A local energy with a node for a cosh-type well in three-dimensional hyperbolic space

(a) A particle in three-dimensional hyperbolic space of curvature −1 has H = −∇² + V with V = 2 cosh²r − 4 sech⁴r − 6 sech⁶r (ħ²/2m = 1), where r is the distance from a fixed point. E₀ < E₁ < … are its levels among radial states. Bound the excited level E₁.
(b) As in (a), with V = 2 cosh²r − 8 sech⁴r − 6 sech⁶r.
(c) As in (a), with V = 2 cosh²r − 60 sech⁴r − 6 sech⁶r.

Bounds are rounded outwards (lower ones down, upper ones up). Gaps and percentages come from the rounded numbers as printed.

(a) Here ∇²ψ = ψ″ + 2ψ′ coth r, with weight sinh²r. Put y = sech²r ∈ (0, 1], so that y′ = −2y tanh r, tanh²r = 1 − y and V = 2/y − 4y² − 6y³.

Let ξ = P exp(−∫W dr) have one node. States that vanish at ξ's node form a subspace of codimension one, on which Barta's argument works on each side, so E₁ ≥ inf U with U = Hξ/ξ = V + div W − W² + (2WP′ − ∇²P)/P and div W = W′ + 2W coth r. W is chosen to cancel the pole, and primes mean d/dr.

Take P = y − 2/3 and W = 3 tanh r. Then
  2WP′ − ∇²P = 18y² − 12y = 18y(y − 2/3)
  V + div W − W² = 2/y − 3 + 12y − 4y² − 6y³
  U = 2/y − 3 + 30y − 4y² − 6y³
  y(U − 12) = 2 − 15y + 30y² − 4y³ − 6y⁴ = (y − 1/4)²[(1 − y)(13 + 6y) + 231/40] + (81/10)(y − 23/72)² ≥ 0
so E₁ ≥ 12.

Upper bound. The eigenvalues of H on any two-dimensional subspace, its Ritz values, lie above E₀ and E₁ in turn. Take φ = (sech r)^(7/2) and the orthogonal χ = (y − 5/8)φ. Matrix elements are taken as (g, Hh) = ∫(g′h′ + Vgh). Averaging over the normalized φ², ⟨yⁿ⁺¹⟩/⟨yⁿ⟩ = (2n + 5)/(2(n + 4)), so ⟨1/y⟩ = 2, ⟨y⟩ = 5/8, ⟨y²⟩ = 7/16, ⟨y³⟩ = 21/64, ⟨y⁴⟩ = 33/128 and ⟨y⁵⟩ = 429/2048. Then
  (φ, Hφ) = ⟨2/y + 49/4 − 49y/4 − 4y² − 6y³⟩ = 4 + 49/4 − 245/32 − 7/4 − 63/32 = 39/8
  (φ, Hχ) = ⟨−5/(4y) − 181/32 + 861y/32 − 67y²/4 − y³/4 − 6y⁴⟩ = −5/2 − 181/32 + 4305/256 − 469/64 − 21/256 − 99/64 = −19/64
  (χ, Hχ) = ⟨25/(32y) + 585/256 − 6873y/256 + 211y²/4 − 883y³/32 + 7y⁴/2 − 6y⁵⟩ = 25/16 + 585/256 − 34365/2048 + 1477/64 − 18543/2048 + 231/256 − 1287/1024 = 755/1024
  ‖χ‖² = ⟨25/64 − 5y/4 + y²⟩ = 25/64 − 25/32 + 7/16 = 3/64
The Ritz values solve (E − 39/8)(E − 755/48) = 361/192, so E₀ ≤ 989/96 − √((521/96)² + 361/192) < 4.8 and E₁ ≤ 989/96 + √((521/96)² + 361/192) < 15.9.

So 12.0 ≤ E₁ ≤ 15.9, a gap of 38% of the spacing E₁ − E₀ (10.3). Numerically (uncertified) E₁ ≈ 14.94. On the same scale the lower bound misses it by 29%, and the upper by 9.3%.

(b) Put y = sech²r ∈ (0, 1], so that y′ = −2y tanh r, tanh²r = 1 − y and V = 2/y − 8y² − 6y³.

Take P = y − 2/3 and W = 3 tanh r. Then
  2WP′ − ∇²P = 18y² − 12y = 18y(y − 2/3)
  V + div W − W² = 2/y − 3 + 12y − 8y² − 6y³
  U = 2/y − 3 + 30y − 8y² − 6y³
  y(U − 47/4) = 2 − 59y/4 + 30y² − 8y³ − 6y⁴ = (y − 3/10)²[(1 − y)(88/5 + 6y) + 1027/800] + (3757/800)(y − 43/170)² ≥ 0
so E₁ ≥ 47/4 = 11.75.

Upper bound. Take φ = sech⁴r and the orthogonal χ = (y − 2/3)φ. Averaging over the normalized φ², ⟨yⁿ⁺¹⟩/⟨yⁿ⟩ = 2(n + 3)/(2n + 9), so ⟨1/y⟩ = 7/4, ⟨y⟩ = 2/3, ⟨y²⟩ = 16/33, ⟨y³⟩ = 160/429, ⟨y⁴⟩ = 128/429 and ⟨y⁵⟩ = 1792/7293. Then
  (φ, Hφ) = ⟨2/y + 16 − 16y − 8y² − 6y³⟩ = 7/2 + 16 − 32/3 − 128/33 − 320/143 = 777/286
  (φ, Hχ) = ⟨−4/(3y) − 26/3 + 104y/3 − 56y²/3 − 4y³ − 6y⁴⟩ = −7/3 − 26/3 + 208/9 − 896/99 − 640/429 − 256/143 = −95/429
  (χ, Hχ) = ⟨8/(9y) + 40/9 − 334y/9 + 580y²/9 − 28y³ − 6y⁵⟩ = 14/9 + 40/9 − 668/27 + 9280/297 − 4480/429 − 3584/2431 = 12862/21879
  ‖χ‖² = ⟨4/9 − 4y/3 + y²⟩ = 4/9 − 8/9 + 16/33 = 4/99
The Ritz values solve (E − 777/286)(E − 6431/442) = 9025/7436, so E₀ ≤ 41975/4862 − √((14383/2431)² + 9025/7436) < 2.62 and E₁ ≤ 41975/4862 + √((14383/2431)² + 9025/7436) < 14.66.

So 11.75 ≤ E₁ ≤ 14.66, a gap of 26% of the spacing E₁ − E₀ (11.3). Numerically (uncertified) E₁ ≈ 13.848. On the same scale the lower bound misses it by 19%, and the upper by 7.2%.

(c) Put y = sech²r ∈ (0, 1], so that y′ = −2y tanh r, tanh²r = 1 − y and V = 2/y − 60y² − 6y³.

Take P = y − 7/8 and W = 12y tanh r. Then
  2WP′ − ∇²P = 48y³ − 42y² = 48y²(y − 7/8)
  V + div W − W² = 2/y − 168y² + 138y³
  U = 2/y − 120y² + 138y³
  y(U + 51/5) = 2 + 51y/5 − 120y³ + 138y⁴ = (y − 3/5)²(126/25 + 228y/5 + 138y²) + (116/625 − 21y/125) ≥ 0
so E₁ ≥ −51/5 = −10.2.

Upper bound. Take φ = sech⁷r and the orthogonal χ = (y − 4/5)φ. Averaging over the normalized φ², ⟨yⁿ⁺¹⟩/⟨yⁿ⟩ = 2(n + 6)/(2n + 15), so ⟨1/y⟩ = 13/10, ⟨y⟩ = 4/5, ⟨y²⟩ = 56/85, ⟨y³⟩ = 896/1615, ⟨y⁴⟩ = 768/1615 and ⟨y⁵⟩ = 3072/7429. Then
  (φ, Hφ) = ⟨2/y + 49 − 49y − 60y² − 6y³⟩ = 13/5 + 49 − 196/5 − 672/17 − 5376/1615 = −9838/323
  (φ, Hχ) = ⟨−8/(5y) − 186/5 + 511y/5 − 15y² − 276y³/5 − 6y⁴⟩ = −52/25 − 186/5 + 2044/25 − 168/17 − 247296/8075 − 4608/1615 = −1422/1615
  (χ, Hχ) = ⟨32/(25y) + 704/25 − 3254y/25 + 717y²/5 + 279y³/25 − 252y⁴/5 − 6y⁵⟩ = 208/125 + 704/25 − 13016/125 + 40152/425 + 249984/40375 − 193536/8075 − 18432/7429 = −15888/185725
  ‖χ‖² = ⟨16/25 − 8y/5 + y²⟩ = 16/25 − 32/25 + 56/85 = 8/425
The Ritz values solve (E + 9838/323)(E + 1986/437) = 505521/12274, so E₀ ≤ −130018/7429 − √((96256/7429)² + 505521/12274) < −31.96 and E₁ ≤ −130018/7429 + √((96256/7429)² + 505521/12274) < −3.04.

So −10.20 ≤ E₁ ≤ −3.04, a gap of 25% of the spacing E₁ − E₀ (28.9). Numerically (uncertified) E₁ ≈ −3.148. On the same scale the lower bound misses it by 24%, and the upper by 0.37%.